Weighted Anderson clusters for the spin-½ Heisenberg two-leg ladder with ring exchange

Each cell n ∈ ℤ has spins aₙ and bₙ of length ½ (ħ = 1), and

H = Σₙ [aₙ·aₙ₊₁ + bₙ·bₙ₊₁ − 1.5 aₙ·bₙ + R(aₙ, bₙ, bₙ₊₁, aₙ₊₁)],

where R is the cyclic permutation of four spins plus its inverse. Bound the ground-state energy per cell, e, by sharing each coupling among its copies in a finite cluster, equally and then optimally.

Gaps come from the printed, rounded bounds.

If the translates of K add up to H, then e is at least K's lowest level. All bounds are verified and rounded outwards. On the consecutive sites a₁, b₁, a₂, b₂ (written a₁…b₂), equal shares give

K = a₁·a₂ + b₁·b₂ − (3/4) (a₁·b₁ + a₂·b₂) + R(a₁, b₁, b₂, a₂).

For total spin 0, with a₁ + b₁ of length 0 or 1, the matrix is [[17/8, √3/2], [√3/2, −19/8]]. The sectors of K begin at −(1 + 2√93)/8 ≈ −2.536 for total spin 0 (2 multiplets), −2.125 for 1 (3) and 2.125 for 2 (1). So e ≥ −2.536.

On a₁…a₄, equal shares give

K = (1/3) (a₁·a₂ + a₂·a₃ + a₃·a₄) + (1/2) [b₁·b₂ + b₂·b₃ + R(a₁, b₁, b₂, a₂) + R(a₂, b₂, b₃, a₃)] − (1/2) (a₁·b₁ + a₂·b₂ + a₃·b₃).

The sectors of K begin at −2.212 for total spin ½ (14 multiplets), −1.749 for 3/2 (14), −1.272 for 5/2 (6) and 2.125 for 7/2 (1). So e ≥ −2.212.

The lowest multiplet has ⟨a₁·a₂⟩ = −0.28, ⟨a₂·a₃⟩ = −0.23 and ⟨a₃·a₄⟩ = −0.21; ⟨b₁·b₂⟩ = −0.240 and ⟨b₂·b₃⟩ = −0.280; ⟨a₁·b₁⟩ = −0.07, ⟨a₂·b₂⟩ = −0.14 and ⟨a₃·b₃⟩ = −0.06; ⟨R(a₁, b₁, b₂, a₂)⟩ = −1.870 and ⟨R(a₂, b₂, b₃, a₃)⟩ = −1.823. To first order, moving part of a positive coupling to a copy with a higher mean, or of a negative coupling to a copy with a lower mean, raises the level, though the joint optimum need not follow this for every copy. Optimizing and rounding gives

K = 0.4 a₂·a₃ + 0.6 a₃·a₄ + 0.45 b₁·b₂ + 0.55 b₂·b₃ − 0.3 a₁·b₁ − 0.7 a₂·b₂ − 0.5 a₃·b₃ + 0.25 R(a₁, b₁, b₂, a₂) + 0.75 R(a₂, b₂, b₃, a₃).

The sectors of K begin at −2.1902 for total spin ½, −1.886 for 3/2, −1.340 for 5/2 and 2.125 for 7/2. So e ≥ −2.191. This cluster's −2.190 in the table below uses the shares before rounding.

Matrix-product states of bond dimension χ give e ≤ −1.254 (χ = 2), −1.622 (χ = 4), −1.769 (χ = 8), −1.798 (χ = 16), −1.810 (χ = 32) and −1.812 (χ = 48). For 12 of the 21 clusters tried, picked by their results, the table has the lower bound with equal shares, that level's total spin, and the bound with optimized shares. A gap is the distance to −1.812 as a fraction of that bound's depth below the infinite-temperature energy of 0.25.

cluster | spins | states | equal shares | total spin | gap | optimized | gap | time
a₁…b₂ | 4 | 16 | −2.536 | 0 | 35% | −2.536 | 35% | 0.01 s
a₁…a₃ | 5 | 32 | −2.445 | ½ | 31% | −2.441 | 31% | 0.02 s
a₁…b₃ | 6 | 64 | −2.268 | 0 | 22% | −2.266 | 22% | 0.02 s
a₁…a₄ | 7 | 128 | −2.212 | ½ | 19% | −2.190 | 18% | 0.06 s
a₁…b₄ | 8 | 256 | −2.020 | 1 | 10% | −1.961 | 7.2% | 0.1 s
a₁…a₅ | 9 | 512 | −2.061 | ½ | 12% | −1.961 | 7.2% | 0.2 s
a₁…b₅ | 10 | 1024 | −2.041 | 0 | 11% | −1.926 | 5.5% | 0.2 s
a₁…a₆ | 11 | 2048 | −2.021 | ½ | 10% | −1.920 | 5.2% | 0.8 s
a₁…b₆ | 12 | 4096 | −1.959 | 0 | 7.1% | −1.890 | 3.8% | 1 s
a₁…a₇ | 13 | 8192 | −1.955 | ½ | 6.9% | −1.889 | 3.7% | 4 s
a₁…b₇ | 14 | 16384 | −1.918 | 1 | 5.1% | −1.862 | 2.4% | 6 s
b₁…a₈ | 14 | 16384 | −1.958 | 0 | 7.1% | −1.885 | 3.5% | 8 s

So −1.862 ≤ e ≤ −1.812. The lower bound comes from the row a₁…b₇, by a separate certificate that is not printed. Optimized, a₁…b₆ already beats the −1.918 of 14 spins with equal shares. On a₁…a₆ optimizing gains 0.101. With the rest kept equal, reweighting aₙ·aₙ₊₁ and bₙ·bₙ₊₁ alone recovers 37% of the unrounded gain; aₙ·bₙ alone, 51%; R(aₙ, bₙ, bₙ₊₁, aₙ₊₁) alone, 1% (separate gains need not add up).

On a₁…b₇, the rounded shares below, listed from left to right, prove e ≥ −1.864. This cluster's −1.862 in the table above uses the shares before rounding. At the optimum, some state of the lowest level gives all copies of a term one mean. The means are uncertified.

term | copies' means at equal shares | new shares | common mean at the optimum | trial state
aₙ·aₙ₊₁ | −0.28, −0.22, −0.21, −0.21, −0.22, −0.28 | 0.08, 0.17, 0.25, 0.25, 0.17, 0.08 | −0.229 | −0.221
bₙ·bₙ₊₁ | −0.28, −0.22, −0.21, −0.21, −0.22, −0.28 | 0.08, 0.17, 0.25, 0.25, 0.17, 0.08 | −0.229 | −0.221
aₙ·bₙ | 0.06, −0.09, −0.13, 0.02, −0.13, −0.09, 0.06 | −0.05, −0.19, −0.32, −0.38, −0.32, −0.19, −0.05 | −0.037 | −0.025
R(aₙ, bₙ, bₙ₊₁, aₙ₊₁) | −1.60, −1.58, −1.36, −1.36, −1.58, −1.60 | 0.07, 0.17, 0.26, 0.26, 0.17, 0.07 | −1.459 | −1.409

Periodic rings have the uncertified energies per cell −1.8873 for 6 cells (below [−1.862, −1.812]), −1.7362 for 7 (above) and −1.8571 for 8 (inside).

With coupling J on R(aₙ, bₙ, bₙ₊₁, aₙ₊₁), the cluster a₁…a₄ has these rounded best shares. The upper bounds use χ ≤ 16.

J | equal-share bound | shares of aₙ·aₙ₊₁ | bₙ·bₙ₊₁ | aₙ·bₙ | R(aₙ, bₙ, bₙ₊₁, aₙ₊₁) | e ≥ | e ≤
0.25 | −1.317 | 0.5, 0.5, 0 | 0.5, 0.5 | 0, −1.2, −0.3 | 0.1, 0.15 | −1.280 | −1.194
0.5 | −1.447 | 0.5, 0.5, 0 | 0.5, 0.5 | −0.5, −0.5, −0.5 | 0.25, 0.25 | −1.375 | −1.276
1.5 | −3.159 | −0.1, 0.3, 0.8 | 0.4, 0.6 | −0.3, −0.8, −0.4 | 0.4, 1.1 | −3.123 | −2.545
2 | −4.129 | −0.25, 0.25, 1 | 0.5, 0.5 | −0.25, −0.75, −0.5 | 0.5, 1.5 | −4.083 | −3.330